Handy–Bessis bounds for the potential −0.5/r − 0.25r + r² (two dimensions, ℓ = 1)

A particle in two dimensions has H = ½p² + V(r), with V = −0.5/r − 0.25r + r² and ħ = m = 1. Its angular momentum is ℓ = 1. Bound the lowest level of this sector, E₀.

Bounds, including derived ones, are rounded outwards (lower ones down, upper ones up). Widths come from the printed numbers.

The reduced radial function u obeys −0.5u″ + Uu = Eu, with U = 0.375r⁻² − 0.5r⁻¹ − 0.25r + r², and vanishes at the origin like r^(3/2). The lowest state has no node, so μₜ = ∫rᵗ Gu dr, with G = r^(3/2), are the moments of a positive measure. For a test function Gh, (H − E)Gh = GR with
  R = −0.5h″ − 1.5r⁻¹h′ + (r² − 0.25r − 0.5r⁻¹ − E)h.
At E = E₀, ∫GRu dr = 0. Taking h = rᵗ gives
  μₜ₊₂ − 0.25μₜ₊₁ − Eμₜ − 0.5μₜ₋₁ − 0.5t(t + 2)μₜ₋₂ = 0
With μ₀ = 1, in terms of E, μ₁ and μ₋₁,
  μ₂ = E + 0.25μ₁ + 0.5μ₋₁
  μ₃ = (8 + 4E + μ₁ + 16Eμ₁ + 26μ₋₁)/16
  μ₄ = (264 + 4E + 64E² + 33μ₁ + 32Eμ₁ + 26μ₋₁ + 32Eμ₋₁)/64
  μ₅ = (264 + 260E + 128E² + 1985μ₁ + 48Eμ₁ + 256E²μ₁ + 90μ₋₁ + 448Eμ₋₁)/256

Their Hankel matrix must be positive, also when weighted by r⁻¹. For instance,
  μ₂ − μ₁² = E + 0.25μ₁ + 0.5μ₋₁ − μ₁² ≥ 0
  μ₁μ₃ − μ₂² = −E² + 0.5μ₁ − 0.25Eμ₁ − Eμ₋₁ + Eμ₁² + 1.375μ₁μ₋₁ − 0.25μ₋₁² ≥ 0
Where that fails, some h has R > 0, which the integral above forbids at E₀. At E = 1.4,
  h = r² − 5r + 6.6
  h′ = 2r − 5
  h″ = 2
  R = r⁴ − 5.25r³ + 6.45r² + 4.85r − 10.74 + 4.2r⁻¹
R is positive for r > 0, with minimum 0.23 at r ≈ 0.757. As h > 0 too, the local energy E + R/h exceeds E, and E₀ > 1.4 (Barta).
At E = 2.8,
  h = r⁴ − 6.5r³ + 12r² + r − 14.1
  h′ = 4r³ − 19.5r² + 24r + 1
  h″ = 12r² − 39r + 24
  R = r⁶ − 6.75r⁵ + 10.825r⁴ + 15.7r³ − 56.7r² + 43.475r − 9.02 + 5.55r⁻¹
R is positive for r > 0, with minimum 0.098 at r ≈ 1.63. Here h changes sign at r ≈ 2.03. Kept only where h < 0, so that hR < 0, the test function is a trial state of energy below E, so E₀ < 2.8.
The table has the best bounds found as more moments are used, each with an exactly checked h. Diagonalization guides the search for E. The interval's width is relative to the first excitation energy in this sector, E₁ − E₀ ≈ 2.79.

moments up to | matrix size | E₀ | width | seconds
r² | 2 | none | — | 0.01
r⁴ | 3 | ≥ 1.60 | — | 0.03
r⁶ | 4 | [1.72, 2.6] | 0.32 | 0.03
r⁸ | 5 | [1.93, 2.063] | 0.048 | 0.04
r¹⁰ | 6 | [2.0109, 2.043] | 0.012 | 0.05
r¹² | 7 | [2.0114, 2.0180] | 0.0024 | 0.05
r¹⁴ | 8 | [2.01529, 2.01616] | 3.1×10⁻⁴ | 0.06
r¹⁶ | 9 | [2.015746, 2.01590] | 5.5×10⁻⁵ | 0.07
r²⁰ | 11 | [2.0157687, 2.0157729] | 1.5×10⁻⁶ | 0.1
r²⁴ | 13 | [2.01577054, 2.01577067] | 4.7×10⁻⁸ | 0.2

With moments up to r⁸: without the matrix weighted by r⁻¹, only E₀ ≥ 1.4 is found. Any positive factor may multiply both the measure and the test function, which changes the recursion. With moments up to r⁸, and factors scaled to the diagonalized state's size:

factor | E₀ | width
exp(−0.8r) | [2.003, 2.09] | 0.031
exp(−2r) | [1.985, 2.024] | 0.014
exp(−5r) | [1.986, 2.11] | 0.044
exp(−0.3r²) | [2.0140, 2.027] | 0.0047
exp(−0.8r²) | ≤ 2.01600 | —
exp(−2r²) | ≤ 2.22 | —

With the factor exp(−0.3r²),
  R = −0.5h″ + (0.6r − 1.5r⁻¹)h′ + (0.82r² − 0.25r + 1.2 − 0.5r⁻¹ − E)h
  0.82μₜ₊₂ − 0.25μₜ₊₁ + [0.6(t + 2) − E]μₜ − 0.5μₜ₋₁ − 0.5t(t + 2)μₜ₋₂ = 0
At E = 2.013,
  h = r⁶ − 9r⁵ + 25.5r⁴ − 9r³ − 39r² − 88.6r + 261.05
  h′ = 6r⁵ − 45r⁴ + 102r³ − 27r² − 78r − 88.6
  h″ = 30r⁴ − 180r³ + 306r² − 54r − 78
  R = 0.82r⁸ − 7.63r⁷ + 25.947r⁶ − 33.938r⁵ − 8.7615r⁴ + 72.965r³ − 80.382r² + 40.6093r − 11.93365 + 2.375r⁻¹
R is positive for r > 0, with minimum 0.034 at r ≈ 1.68. Also h > 0, so E₀ > 2.013.
At E = 2.03,
  h = r⁴ − 7.2r³ + 14r² + 7.5r − 34.76
  h′ = 4r³ − 21.6r² + 28r + 7.5
  h″ = 12r² − 43.2r + 28
  R = 0.82r⁶ − 6.154r⁵ + 14.85r⁴ − 4.834r³ − 33.5982r² + 53.965r − 30.8992 + 6.13r⁻¹
R is positive for r > 0, with minimum 0.0084 at r ≈ 1.54. Here h changes sign at r ≈ 2.93, so E₀ < 2.03.

moments up to | E₀ with this factor | width | seconds
r² | none | — | 0.01
r⁴ | [1.89, 2.9] | 0.36 | 0.02
r⁶ | [1.94, 2.027] | 0.031 | 0.03
r⁸ | [2.0140, 2.027] | 0.0047 | 0.04
r¹⁰ | [2.0150, 2.01608] | 3.9×10⁻⁴ | 0.04
r¹² | [2.015734, 2.015817] | 3.0×10⁻⁵ | 0.05
r¹⁴ | [2.0157690, 2.0157743] | 1.9×10⁻⁶ | 0.07
r¹⁶ | [2.01577015, 2.01577070] | 2.0×10⁻⁷ | 0.08

Together, these bounds put E₀ in [2.01577054, 2.01577067]. E₀ is concave in the coefficient of r² in V, with slope ⟨r²⟩. The same method gives E₀ ≥ 1.8772488 at 0.9 and E₀ ≥ 2.1473496 at 1.1. The chords to E₀ ≤ 2.01577067 at 1 put ⟨r²⟩ in [1.315, 1.386], and diagonalization gives 1.349.

Perturbation theory about the Coulomb potential −3/r, whose lowest state is r^(3/2) exp(−2r), multiplies that state by 1 + h₁ + h₂ + …, with
  h₁ = (20r − 3r² − 2r³)/12
  h₂ = (54325r² − 19240r³ − 8660r⁴ + 2496r⁵ + 640r⁶)/46080
Its partial sums, of the terms as rounded, compare with the best bounds on E₀ as follows.

order | energy term | sum | (sum − nearer bound)/(E₁ − E₀)
0 and 1 | 7/3 ≈ 2.333 | 2.333 | 0.11
2 | −1265/2304 ≈ −0.549 | 1.784 | −0.083
3 | 7265/9216 ≈ 0.788 | 2.572 | 0.20
4 | ≈ −4.391 | −1.819 | −1.4
5 | ≈ 42.068 | 40.249 | 14

Let E* be the lowest level for ℓ = 2. With test functions r^(5/2) exp(−0.3r²) h,
  R = −0.5h″ + (0.6r − 2.5r⁻¹)h′ + (0.82r² − 0.25r + 1.8 − 0.5r⁻¹ − E)h
  0.82μₜ₊₂ − 0.25μₜ₊₁ + [0.6(t + 3) − E]μₜ − 0.5μₜ₋₁ − 0.5t(t + 4)μₜ₋₂ = 0
  μ₂ = (−180 + 100E + 25μ₁ + 50μ₋₁)/82
  μ₃ = (−400 + 2500E − 19055μ₁ + 8200Eμ₁ + 21750μ₋₁)/6724
  μ₄ = (8452400 − 3873500E + 820000E² − 755175μ₁ + 410000Eμ₁ − 686250μ₋₁ + 410000Eμ₋₁)/551368
At E = 3.34,
  h = r² − 6r + 9.35
  h′ = 2r − 6
  h″ = 2
  R = 0.82r⁴ − 5.17r³ + 8.827r² + 2.8025r − 17.399 + 10.325r⁻¹
R is positive for r > 0, with minimum 0.044 at r ≈ 1.18. Also h > 0, so E* > 3.34.
At E = 3.52,
  h = r⁴ − 7.5r³ + 16.3r² + 1.3r − 28.82
  h′ = 4r³ − 22.5r² + 32.6r + 1.3
  h″ = 12r² − 45r + 32.6
  R = 0.82r⁶ − 6.4r⁵ + 15.921r⁴ − 4.109r³ − 44.6834r² + 76.349r − 48.8796 + 11.16r⁻¹
R is positive for r > 0, with minimum 0.017 at r ≈ 1.54. Here h changes sign at r ≈ 2.94, so E* < 3.52.
Moments up to r¹⁶ put E* in [3.4974545, 3.49745568], and E* − E₀ in [1.48168383, 1.48168514].